A one-dimensional cluster A₃B₃ with contact forces

The real line holds three bosons A of mass 2 and three bosons B of mass 9. H = Σpᵢ²/2mᵢ + Σgᵢⱼδ(xᵢ − xⱼ) over 15 pairs (ħ = 1), where g(AA) = 1, g(AB) = −4 and g(BB) = −2. Is A₃B₃ stable, and where is the bottom E of its spectrum?

Decimal bounds, including those on the margin of stability, are rounded outwards (lower ones down, upper ones up). Percentages come from the printed bounds.

A pair of reduced mass μ has the cusp exp(−κ|x|), with κ = −μg: κ(AA) = −1 × 1 = −1, κ(AB) = 4 × 18/11 = 72/11 and κ(BB) = 2 × 9/2 = 9. So AB is bound at −½ × 72/11 × 4 = −144/11 and B₂ is bound at −½ × 9 × 2 = −9.

Hall–Post: the internal kinetic energy is the sum of the pairs' relative ones with weights (mᵢ + mⱼ)/33, and each weight divides that pair's energy. Dropping the AA repulsion leaves E ≥ −9 × (144/11)/(1/3) − 3 × 9/(6/11) = −8865/22 ≥ −402.9546.

Barta: E is at least the least Hψ/ψ of any positive ψ. The product ψ of the 15 cusps cancels every δ, and decays in each gap at the rate a = Σκ of the pairs spanning it. With vᵢ = −∂ᵢ ln ψ/mᵢ, the ten orderings up to reflection have
ordering | a | v | Hψ/ψ = −Σ½mv² | probability
AAABBB | 194/11, 410/11, 648/11, 630/11, 414/11 | −97/11, −108/11, −119/11, 2/11, 24/11, 46/11 | −4306/11 | 0.0641
AABABB | 194/11, 410/11, 536/11, 630/11, 414/11 | −97/11, −108/11, −14/11, −47/11, 24/11, 46/11 | −3298/11 | 0.0775
AABBAB | 194/11, 410/11, 536/11, 464/11, 414/11 | −97/11, −108/11, −14/11, 8/11, 25/11, 46/11 | −32390/121 | 0.1052
AABBBA | 194/11, 410/11, 536/11, 464/11, 194/11 | −97/11, −108/11, −14/11, 8/11, 30/11, 97/11 | −35702/121 | 0.2246
ABAABB | 194/11, 464/11, 536/11, 630/11, 414/11 | −97/11, −30/11, −36/11, −47/11, 24/11, 46/11 | −29078/121 | 0.0685
ABABAB | 194/11, 464/11, 536/11, 464/11, 414/11 | −97/11, −30/11, −36/11, 8/11, 25/11, 46/11 | −2290/11 | 0.0930
ABABBA | 194/11, 464/11, 536/11, 464/11, 194/11 | −97/11, −30/11, −36/11, 8/11, 30/11, 97/11 | −28502/121 | 0.1984
ABBAAB | 194/11, 464/11, 536/11, 464/11, 414/11 | −97/11, −30/11, −8/11, 36/11, 25/11, 46/11 | −2290/11 | 0.0930
BAAABB | 414/11, 464/11, 536/11, 630/11, 414/11 | −46/11, −25/11, −36/11, −47/11, 24/11, 46/11 | −25766/121 | 0.0321
BAABAB | 414/11, 464/11, 536/11, 464/11, 414/11 | −46/11, −25/11, −36/11, 8/11, 25/11, 46/11 | −21878/121 | 0.0436
The least value, in AAABBB, proves E ≥ −4306/11 ≥ −391.4546. The probabilities go as 1/Πa, and averaging with their unrounded values gives E ≤ −259.3985.

The v need not be a gradient. Squaring ∂ᵢ + mᵢvᵢ proves E ≥ −max Σ½mv² whenever the separation speeds of two neighbours, before and after their exchange, add up to at least −2g: −2 for AA, 8 for AB and 4 for BB. The optimum rounds to this, with v reversed and negated in mirror images.
ordering | v | Σ½mv²
AAABBB | −6.87, −7.87, −8.87, −0.25, 1.75, 3.75 | 265.15445
AABABB | −7.66, −8.66, −2.19, −2.81, 2.22, 4.22 | 265.46535
AABBAB | −7.84, −8.84, −1.86, 0.14, 3.11, 4.72 | 265.1925
AABBBA | −7.96, −8.96, −1.41, 0.59, 2.59, 8.98 | 264.98295
ABAABB | −8.37, −3.78, −2.25, −3.25, 2.43, 4.43 | 264.8638
ABABAB | −8.64, −3.69, −2.67, 0.58, 2.9, 4.99 | 265.0252
ABABBA | −8.82, −3.42, −2.97, 1.03, 3.03, 8.94 | 265.2588
ABBAAB | −8.68, −3.25, −1.25, 3.5, 2.5, 5.1 | 265.4499
BAAABB | −5.17, −1.76, −2.76, −3.76, 2.51, 4.51 | 265.01375
BAABAB | −5.25, −2.2, −3.2, 0.8, 2.53, 5.1 | 265.43715
In AABBBA, for instance, AA has 2 × (−1) = −2, AB has 7.55 + 0.45 = 8 with ABABBA, BB has 2 × 2 = 4 and BA has 6.39 + 1.61 = 8 with AABBAB. Hence E ≥ −265.46535.

For an upper bound, let the rate in a gap depend freely on the two groups that it separates: a = 17 for A–A₂B₃, 40.3 for B–A₃B₂, 34.8 for A₂–AB₃, 45.3 for AB–A₂B₂, 57.8 for B₂–A₃B, 53.2 for A₃–B₃ and 51.2 for A₂B–AB₂.
ordering | probability | v | Σ½mv² | contacts Σga
AAABBB | 0.0798 | −8.5, −8.9, −9.2, −23/45, 35/18, 403/90 | 344.5 | 17 + 34.8 − 212.8 − 115.6 − 80.6 = −357.2
AABABB | 0.0830 | −8.5, −8.9, −82/45, −3.3, 35/18, 403/90 | 284.5 | 17 − 139.2 − 204.8 − 231.2 − 80.6 = −638.8
AABBAB | 0.1059 | −8.5, −8.9, −82/45, 59/90, 2.5, 403/90 | 264.8 | 17 − 139.2 − 102.4 − 181.2 − 161.2 = −567
AABBBA | 0.2510 | −8.5, −8.9, −82/45, 59/90, 283/90, 8.5 | 285.1 | 17 − 139.2 − 102.4 − 90.6 − 68 = −383.2
ABAABB | 0.0637 | −8.5, −283/90, −2.95, −3.3, 35/18, 403/90 | 243.6 | −68 − 181.2 + 51.2 − 231.2 − 80.6 = −509.8
ABABAB | 0.0813 | −8.5, −283/90, −2.95, 59/90, 2.5, 403/90 | 223.9 | −68 − 181.2 − 204.8 − 181.2 − 161.2 = −796.4
ABABBA | 0.1928 | −8.5, −283/90, −2.95, 59/90, 283/90, 8.5 | 244.1 | −68 − 181.2 − 204.8 − 90.6 − 68 = −612.6
ABBAAB | 0.0813 | −8.5, −283/90, −59/90, 2.95, 2.5, 403/90 | 223.9 | −68 − 90.6 − 204.8 + 45.3 − 161.2 = −479.3
BAAABB | 0.0269 | −403/90, −2.5, −2.95, −3.3, 35/18, 403/90 | 223.3 | −161.2 + 45.3 + 51.2 − 231.2 − 80.6 = −376.5
BAABAB | 0.0343 | −403/90, −2.5, −2.95, 59/90, 2.5, 403/90 | 203.6 | −161.2 + 45.3 − 204.8 − 181.2 − 161.2 = −663.1
The unrounded entries give E ≤ −262.2430, and sums of 3, 8 and 24 such functions, which lack in–out correlation between identical particles, give −262.4044, −262.7892 and −262.9162 (1.3 s).

Against E ≤ −262.9162, relative gaps are 53% for Hall–Post, 49% for Barta and 0.85% for the unrounded v, whose bound is −265.1603 (40 ms). Dropping the AA repulsion lowers that to −288.801. Uncertified, the optimum's multipliers (and the trial state) give probability 0.261 (0.250) to AABBBA, 0.183 (0.193) to ABABBA and 0.110 (0.107) to AABBAB, the trial state's three likeliest orderings, while ⟨δ⟩ is 7.42 (7.53) for AA, 12.28 (12.10) for AB and 18.43 (18.84) for BB.

The same bound on the fragments gives thresholds of at least −193.0241 for A + A₂B₃, at least −118.1099 for B + A₃B₂, at least −116.1392 for A₂ + AB₃, at least −98.6496 for AB + A₂B₂, at least −72.4785 for A₂B + AB₂, at least −40.5185 for B₂ + A₃B and −36 for A₃ + B₃. So A₃B₃ is stable, by at least 69.8921, or about 27% of |E|.